A Delsarte–Yudin test of a Reed–Solomon code of length 3 and dimension 2 over GF(5) as a ground state of 1/(r² + 1)² on S¹¹

N = 25 classical particles lie on the unit sphere in ℝ¹², and r is the chord between two. The energy E sums 1/(r² + 1)² over all 300 pairs, and E₀ is its minimum. The candidate is the values of all polynomials of degree below 2 over GF(5) at 3 fixed points, with each symbol replaced by a vertex of a regular simplex in ℝ⁴ centred at 0 and the whole vector normalized.

Bounds are rounded outwards (lower ones down, upper ones up). Unlike other decimals, differences from a bound (also as percentages) use its printed value.

Words that differ in w places have the inner product 1 − (5/12)w. Any 2 symbols determine a word, so inclusion–exclusion counts its partners as 12 at w = 2, 12 at w = 3.

With t = x·y = 1 − r²/2, a pair has f(t) = 1/(3 − 2t)². The zonal polynomials of S¹¹ are P₁ = t, P₂ = (12t² − 1)/11, P₃ = (14t³ − 3t)/11, P₄ = (224t⁴ − 84t² + 3)/143, … Decimals are calculated from unrounded values, and then rounded.
t | partners n | f | P₂ | P₃ | P₄
−1/4 | 12 | 4/49 | −1/44 | 17/352 | −1/104
1/6 | 12 | 9/64 | −2/33 | −47/1188 | 68/11583
So E/N = ½ Σ n f = 2091/1568. The candidate's structure factors S_k = 1 + Σ n P_k are S₁ = 0, S₂ = 0, S₃ = 875/792, S₄ = 7375/7722, so it's a 2-design. Any configuration's S_k are sums of squares, and for h = Σ c_k P_k,
2E/N = 25c₀ − h(1) + Σ n (f − h) + Σ_(k≥1) c_k S_k.
A bound needs h ≤ f and c₁, c₂, … ≥ 0.

Interpolating f at its own −1/4, −1/4, 1/6, 1/6 gives Newton coefficients 4/49, 32/343, 159/1372, 333/2744, and h = 1555/12544 + (53695/307328) P₁ + (1573/10976) P₂ + (3663/38416) P₃. It proves E₀/N ≥ 1.2808, and misses the candidate by (c₃S₃)/2 ≈ 0.0527.

In an ideal 3-design, the 24 partners would have Σt = −1, Σt² = 13/12, Σt³ = −1. Gauss quadrature puts them at the roots of 144t² + 132t − 1, that is at −0.9242, 0.0075, with weights 1.27, 22.73. Let h touch f nearby. The divided differences of f at −6/7, −6/7, 0, 0 are
order 0: 49/1089, 49/1089, 1/9, 1/9
order 1: 1372/35937, 28/363, 4/27
order 2: 4900/107811, 812/9801
order 3: 1568/35937
Newton's products expand as
t + 6/7 = 6/7 + P₁
(t + 6/7)² = 481/588 + (12/7) P₁ + (11/12) P₂
(t + 6/7)²t = 1/7 + (93/98) P₁ + (11/7) P₂ + (11/14) P₃
So h = 39178/323433 + (5660/35937) P₁ + (3241/29403) P₂ + (112/3267) P₃. The slack f − h = (196/107811)(t + 6/7)²t²(47 − 24t)/(3/2 − t)² is nonnegative on [−1, 1). Hence E₀/N ≥ (25c₀ − h(1))/2 = (25 × 39178/323433 − 45619/107811)/2, and
1.3025 ≤ E₀/N ≤ 1.3336.

These bounds differ by 0.0311, which is 18% of the 0.177 saved over random positions. Of the slack, 14.0% comes from t = −1/4, 24.8% from t = 1/6 and 61.2% from S₃. The candidate is not a ground state: numerical descent reaches a verified E/N ≤ 1.3051, which is below the candidate's E/N by 0.0284, or 91% of the gap. So 1.3025 ≤ E₀/N ≤ 1.3051.

Lower degrees give 1.262 (degree 1, contacts at −0.042) and 1.300 (degree 2, contacts at −1, 0.004).